Spectral gap of a quantum graph with 14 vertices and 21 wires

The wires are AB, AC, AI, AM, BF, BJ, CE, EG, EH, FH, HJ, IL, KL, KN of length 1; CD, DF, DJ, GI, GM, HK, LM of length 2. The Hamiltonian is −d²/dx², with ψ continuous and outgoing slopes that add up to zero at each vertex, so λ₁ = 0. Bound the gap λ₂. Does deleting a wire raise it or lower it?

Bounds are rounded outwards (lower ones down, upper ones up). Percentages and ratios come from the printed bounds.

Cutting KN disconnects the graph, so rearrangement compares it only with an interval of the same length 28 (Nicaise): λ₂ ≥ π²/784 ≥ 0.0125.

From above, take ψ linear on each wire, with A = −2, B = 6, C = 3, D = 12, E = 1, F = 8, G = −5, H = 4, I = −7, J = 8, K = −9, L = −10, M = −7, N = −10.

wire | ℓ | ∫ψ′² | ∫ψ | ∫ψ²
AB | 1 | 64 | 2 | 28/3
AC | 1 | 25 | 1/2 | 7/3
AI | 1 | 25 | −9/2 | 67/3
AM | 1 | 25 | −9/2 | 67/3
BF | 1 | 4 | 7 | 148/3
BJ | 1 | 4 | 7 | 148/3
CD | 2 | 81/2 | 15 | 126
CE | 1 | 4 | 2 | 13/3
DF | 2 | 8 | 20 | 608/3
DJ | 2 | 8 | 20 | 608/3
EG | 1 | 36 | −2 | 7
EH | 1 | 9 | 5/2 | 7
FH | 1 | 16 | 6 | 112/3
GI | 2 | 2 | −12 | 218/3
GM | 2 | 2 | −12 | 218/3
HJ | 1 | 16 | 6 | 112/3
HK | 2 | 169/2 | −5 | 122/3
IL | 1 | 9 | −17/2 | 73
KL | 1 | 1 | −19/2 | 271/3
KN | 1 | 1 | −19/2 | 271/3
LM | 2 | 9/2 | −17 | 146
all | 28 | 777/2 | 7/2 | 1365

With its mean removed, λ₂ ≤ (777/2)/(1365 − (7/2)²/28) = 888/3119 ≤ 0.2848.

On all such functions, ∫ψ′² − 0.27∫ψ² has the diagonal (3.64, 2.73, 2.14, 0.96, 2.73, 2.14, 1.55, 3.05, 2.14, 2.14, 2.14, 2.14, 1.55, 0.91) and the off-diagonals −1.045 for ℓ = 1 and −0.59 for ℓ = 2. Of its pivots 3.64, 2.43, 1.80, 0.767, 1.97, 1.10, 0.964, 0.496, −1.29, 19.8, 2.12, 1.09, 0.501, 0.120, one is negative, so these functions' gap exceeds 0.27. The rest of a general ψ vanishes at the vertices, adds its energy without a cross term, and costs at least π²/4. By Cauchy–Schwarz, 1/λ₂ ≤ 1/0.27 + 4/π², so λ₂ ≥ 0.2433. Dividing the wires into equal elements, the same two arguments give:

length | nodes | lower | upper | width/upper | time
1 | 21 | 0.2637 | 0.2711 | 2.7% | 3 ms
1/2 | 49 | 0.2647 | 0.2666 | 0.71% | 3 ms
1/4 | 105 | 0.26501 | 0.26547 | 0.17% | 10 ms
1/8 | 217 | 0.26507 | 0.26519 | 0.045% | 40 ms

On a wire of length ℓ, a solution of energy k² is fixed by its end values, which allows an exact count. The number of levels below k² is Σ⌊kℓ/π⌋ plus the number of negative Gaussian pivots of the vertex matrix with diagonal Σ cot kℓ and off-diagonals −1/sin kℓ.

Here every kℓ is below π, so only the pivots count.

k | pivots, A to N | count
0.51487 | 7.07, 4.72, 3.48, 1.41, 3.79, 1.99, 1.80, 0.450, −10.4, 23.4, 4.07, 2.05, 0.638, 0.00019 | 1
0.51488 | 7.07, 4.72, 3.48, 1.41, 3.79, 1.99, 1.80, 0.450, −10.5, 23.4, 4.07, 2.05, 0.637, −0.00013 | 2

The count alone gives 0.265091 ≤ λ₂ ≤ 0.265102, and its lower bound is 21 times the first one.

Deleting a wire removes both a connection and some length. The same count is repeated for each wire that lies on a loop.

deleted | trial ψ at its vertices | new λ₂ ≥ | new λ₂ ≤ | change of midpoint
HK | 4, −9 | 0.17950 | 0.17951 | −32%
CD | 3, 12 | 0.22968 | 0.22969 | −13%
AB | −2, 6 | 0.18227 | 0.18228 | −31%
EG | 1, −5 | 0.19458 | 0.19459 | −27%
AC | −2, 3 | 0.22666 | 0.22667 | −14%
AI | −2, −7 | 0.21984 | 0.21985 | −17%
AM | −2, −7 | 0.21686 | 0.21687 | −18%
DF | 12, 8 | 0.29519 | 0.29520 | +11%
DJ | 12, 8 | 0.29519 | 0.29520 | +11%
FH | 8, 4 | 0.24188 | 0.24189 | −8.8%
HJ | 4, 8 | 0.24188 | 0.24189 | −8.8%
EH | 1, 4 | 0.22654 | 0.22655 | −15%
IL | −7, −10 | 0.24438 | 0.24439 | −7.8%
LM | −10, −7 | 0.28568 | 0.28569 | +7.8%
BF | 6, 8 | 0.25949 | 0.25950 | −2.1%
BJ | 6, 8 | 0.25949 | 0.25950 | −2.1%
CE | 3, 1 | 0.25427 | 0.25428 | −4.1%
GI | −5, −7 | 0.27498 | 0.27499 | +3.7%
GM | −5, −7 | 0.27529 | 0.27530 | +3.8%
KL | −9, −10 | 0.18392 | 0.18393 | −31%

Among these, the largest rise is 11%, for DF or DJ, and the largest fall is 32%, for HK.